The one-dimensional exponential model of O⁶⁺

Two electrons on a continuous line repel by w(r) = exp(−r/2), in atomic units. A nucleus of charge 8 attracts each with v(x) = −8 exp(−|x|/2). E is the lowest singlet, and E′ the lowest triplet.

Bounds, including those on v, orbital energies and Onsager's cost, are rounded outwards (lower ones down, upper ones up). Gaps and the percentage recovered come from the printed numbers.

Cutting the line at ±5 with Neumann conditions can only lower E, and v ≥ −0.657 outside. With one or two electrons out there, their repulsion dropped and the rest bounded as below, the energy is at least −6.146 − 0.657 = −6.803 or −2 × 0.657 = −1.314. So a lower bound for |x| < 5 holds on the whole line, up to −6.803.

At the nucleus, v(0) = −8. Inside the cuts, orbitals 1 to 3 have energies of at least −6.146, −4.040, −2.889. Dropping w gives E ≥ −2 × 6.146 = −12.292.

Onsager: w is positive definite, so the two electrons with countercharge 1.7 at 0 have energy ≥ 0, self-terms included. In place of their repulsion, v becomes −6.3 exp(−|x|/2), at a cost of ½(2 + 1.7²)w(0) ≤ 2.445. The new levels inside the cuts give E ≥ −2 × 4.732 − 2.445 = −11.909, recovering 49% of w's effect (about 0.776).

A preliminary trial state gives E ≤ −11.51. Bazley's inequality w ≥ P[P(w + c)⁻¹P]⁻¹P − c holds for any projection P and shift c > 0. If P keeps the orbital products with energy under the cutoff −11.51 + c, all others stay at or above −11.51, and a finite matrix gives the bound. For the orbitals (1,1) alone, ⟨w⟩ ≈ 0.780 would become 1/0.5658 − 1 ≈ 0.767 at c = 1. The cutoff −10.51 keeps one singlet and gives −11.524. The best trial state's main configurations in the first eight orbitals have these uncertified weights.
orbitals | energy | in that matrix's lowest state | in the best trial state
(1,1) | −2 × 6.146 = −12.292 | 1.0000 | 0.9987
(1,3) | −6.146 − 2.889 = −9.035 | left out | 0.0008
(2,2) | −2 × 4.040 = −8.080 | left out | 0.0004
all others | – | under 0.0005 | 0.0001

Rayleigh–Ritz with walls at ±5 gives upper bounds, and gaps are relative to w's effect, 0.776.
c | cutoff | Neumann states | lower | upper | gap | time
1 | −10.51 | 1 | −11.524 | −11.510 | 1.8% | 20 ms
3 | −8.51 | 3 | −11.5172 | −11.5133 | 0.50% | 30 ms
7 | −4.51 | 18 | −11.51607 | −11.51562 | 0.058% | 30 ms
15 | 3.49 | 85 | −11.515917 | −11.515847 | 0.0090% | 30 ms
30 | 18.49 | 213 | −11.515896 | −11.515881 | 0.0019% | 60 ms
Neumann cuts at ±1 give −12.147 inside and −11.311 outside, and walls there give −10.649. Neumann cuts at ±2 give −11.530 inside and −9.095 outside, and walls there give −11.503. Altogether −11.515896 ≤ E ≤ −11.515881.

The same method encloses the other state.
state | bound without w (inside the cuts) | main orbitals and weight | lower | upper | minus E
lowest triplet | −10.186 | (1,2), over 99% | −9.6257658 | −9.6257615 | [1.8901152, 1.8901345]

Heavier nuclei give:
nuclear charge | E | E′ − E
9 | [−13.18967, −13.18965] | [2.09025, 2.09028]
10 | [−14.87567, −14.87564] | [2.28333, 2.28338]
12 | [−18.27797, −18.27794] | [2.65189, 2.65193]